Ground-state positivity for four Pauli strings on two qubits

Each site has a spin ½ with Pauli matrices X, Y, Z, and a string is a product of these. Without a trial state, bound ⟨O⟩ from below in every ground state, for
  (a) H = −X₁ − 2Y₁ + X₁X₂ + Y₁X₂
    O = Y₁
  (b) H = −X₁ − 2Y₁ − 2X₁X₂ − Y₁X₂
    O = Y₁

Lower bounds are rounded down. Percentages come from the rounded numbers as printed.

(a) No operator A can lower a ground state's energy E₀, so ⟨A†[H, A]⟩ = ⟨A†(H − E₀)A⟩ ≥ 0. Write Re for the Hermitian part. Squares have nonnegative means in any state. A commutator with H has mean 0 in any eigenstate. Take
  A₁ = 6X₁X₂ − 5iZ₁X₂
    [H, A₁] = 10Y₁X₂ + 24iZ₁X₂ − 20X₁X₂ − 10Y₁ − 12iZ₁ + 10X₁
    Re(A₁†[H, A₁]) = −240 + 50X₁ + 244Y₁ − 50X₁X₂ − 122Y₁X₂ + 120X₂
  A₂ = 5Y₁ − 7X₁ + 9X₁X₂ − 6Y₁X₂ + 9iZ₁ − 11iZ₁X₂
    A₂†A₂ = 393 − 384X₂ − 222X₁ + 218X₁X₂ − 324Y₁ + 316Y₁X₂
  i[H, Z₁]/2 = −Y₁ + 2X₁ + Y₁X₂ − X₁X₂, whose mean is 0
  i[H, Z₁X₂]/2 = −Y₁X₂ + 2X₁X₂ + Y₁ − X₁, whose mean is 0
Let W = 3Re(A₁†[H, A₁]) + A₂†A₂ + 25(i[H, Z₁]/2) − 22(i[H, Z₁X₂]/2), and compare it with O term by term:
operator | coefficient in W | in 361·O
Y₁ | 3·244 − 324 + 25·(−1) − 22 = 361 | 361
X₁ | 3·50 − 222 + 25·2 − 22·(−1) = 0 | 0
X₁X₂ | 3·(−50) + 218 + 25·(−1) − 22·2 = −1 | 0
Y₁X₂ | 3·(−122) + 316 + 25 − 22·(−1) = −3 | 0
X₂ | 3·120 − 384 = −24 | 0
1 | 3·(−240) + 393 = −327 | 0
So 361·O = W + 327 + X₁X₂ + 3Y₁X₂ + 24X₂. As ⟨W⟩ ≥ 0 and no string's mean exceeds 1 in size, ⟨O⟩ ≥ (327 − 1 − 3 − 24)/361 = 299/361 ≥ 0.8282.

Numerically (uncertified) the mean is 0.832, of which the bound proves over 99%.

(b) Take
  A₁ = 2Z₁ − 3iY₁X₂
    [H, A₁] = 4iY₁ − 6Z₁X₂ − 8iX₁ + 8iY₁X₂ − 12Z₁ − 4iX₁X₂
    Re(A₁†[H, A₁]) = −48 + 26X₁ − 24X₂ + 16Y₁ + 52X₁X₂ + 8Y₁X₂
  A₂ = 3 − 4Y₁ − 3Y₁X₂ − 2iZ₁ − 3iZ₁X₂ + 2X₂
    A₂†A₂ = 51 − 36Y₁ − 34Y₁X₂ + 48X₂ − 34X₁ − 36X₁X₂
  i[H, Z₁]/2 = −Y₁ + 2X₁ − 2Y₁X₂ + X₁X₂, whose mean is 0
  i[H, Z₁X₂]/2 = −Y₁X₂ + 2X₁X₂ − 2Y₁ + X₁, whose mean is 0
Let W = 10Re(A₁†[H, A₁]) + 5A₂†A₂ + 54(i[H, Z₁]/2) − 197(i[H, Z₁X₂]/2):
operator | in W | in 320·O
Y₁ | 10·16 + 5·(−36) + 54·(−1) − 197·(−2) = 320 | 320
X₁ | 10·26 + 5·(−34) + 54·2 − 197 = 1 | 0
X₂ | 10·(−24) + 5·48 = 0 | 0
X₁X₂ | 10·52 + 5·(−36) + 54 − 197·2 = 0 | 0
Y₁X₂ | 10·8 + 5·(−34) + 54·(−2) − 197·(−1) = −1 | 0
1 | 10·(−48) + 5·51 = −225 | 0
So 320·O = W + 225 − X₁ + Y₁X₂. Thus ⟨O⟩ ≥ (225 − 1 − 1)/320 = 223/320 ≥ 0.6968.

Numerically the mean is 0.707, of which the bound proves 99%.